He⁺ in a spherical cavity with a screening cloud and a Neumann wall: local-energy bounds

In atomic units, H = −½∇² − 2/r + 6 − 32r² acts in the 3D continuum region r < 0.25, with ∂ψ/∂r = 0 at r = 0.25. The terms after the first two are the potential of a uniform cloud of charge −1 that fills the ball. Bound E, the lowest level with ℓ = 0, from both sides. Levels are counted within that sector.

Bounds are rounded outwards (lower ones down, upper ones up). Gaps come from the printed numbers.

Put r = 0.25x and write the radial function as f(x). On 0 < x < 1,
  Hf = [−8x f″ − 16f′ − (8 − 6x + 2x³)f]/x.
The boundary condition is f′(1) = 0. If f > 0 inside, E lies between the extremes of the local energy e = Hf/f (Barta). For e to stay finite, f needs f′(0) = −½f(0) (the cusp).

Degree 2 allows:
  f = 4 − 2x + x²,
  f′ = −2 + 2x,
  f″ = 2,
  x·Hf = −8x − 20x² − 2x³ + 4x⁴ − 2x⁵,
  e = (−8 − 20x − 2x² + 4x³ − 2x⁴)/(4 − 2x + x²).
Expand both polynomials in x^j(1 − x)^(4 − j):
j | numerator | denominator | ratio
0 | −8 | 4 | −2.00
1 | −52 | 14 | −3.71
2 | −110 | 19 | −5.79
3 | −92 | 12 | −7.67
4 | −28 | 3 | −9.33
The denominators are positive, so f has no other zero and e is a weighted mean of the ratios. Rows 4 and 0, rounded outwards, prove −9.34 ≤ E ≤ −2.00.

Degree 6 does better:
  f = 2120 − 1060x + 768x² − 212x³ + 49x⁴ − 6x⁵ − x⁶,
  f′ = −1060 + 1536x − 636x² + 196x³ − 30x⁴ − 6x⁵,
  f″ = 1536 − 1272x + 588x² − 120x³ − 30x⁴,
  x·Hf = −15664x + 7848x² − 5776x³ + 1896x⁴ − 858x⁵ + 396x⁶ − 104x⁷ + 12x⁸ + 2x⁹,
  e = (−15664 + 7848x − 5776x² + 1896x³ − 858x⁴ + 396x⁵ − 104x⁶ + 12x⁷ + 2x⁸)/(2120 − 1060x + 768x² − 212x³ + 49x⁴ − 6x⁵ − x⁶).
Expand both polynomials in x^j(1 − x)^(8 − j):
j | numerator | denominator | ratio
0 | −15664 | 2120 | −7.38868
1 | −117464 | 15900 | −7.38767
2 | −389432 | 52708 | −7.38848
3 | −745136 | 100856 | −7.38812
4 | −899818 | 121809 | −7.38712
5 | −702100 | 95050 | −7.38664
6 | −345528 | 46775 | −7.38702
7 | −97992 | 13264 | −7.38782
8 | −12248 | 1658 | −7.38721
Rows 0 and 5, rounded outwards, prove −7.38868 ≤ E ≤ −7.38663. Subdivision sharpens that to −7.38868 ≤ E ≤ −7.38717, with e least at x = 0.

The next level in the sector is Δ ≈ 151 higher. Polynomials fitted to flatten e about a numerical solution's energy, checked exactly, give:
degree | lower | upper | gap/Δ | seconds
4 | −7.435 | −7.349 | 5.7e-4 | 0.005
6 | −7.38749 | −7.38724 | 1.7e-6 | 0.01
8 | −7.3873657 | −7.3873623 | 2.3e-8 | 0.01

At E ≈ −7.387 the eigenfunction's series begins 1 − 0.5x + 0.362x² − 0.0999x³ + 0.0228x⁴ − 0.00217x⁵, and f/2120 begins 1 − 0.5x + 0.362x² − 0.1x³ + 0.0231x⁴ − 0.00283x⁵. The printed f of degree 6 has ⟨r⟩ ≈ 0.1843, against 0.1843 for the eigenfunction (both uncertified). Its bounds are 1.0e-5 Δ apart, while its mean energy agrees with E to 1e-8 Δ.

The sector's lowest level of H + g/r is concave in g, with slope ⟨1/r⟩. Local-energy bounds put it above −1.24 at g = 1, above −13.67 at g = −1 and below −7.38 at g = 0. The two chords give 6.14 ≤ ⟨1/r⟩ ≤ 6.29.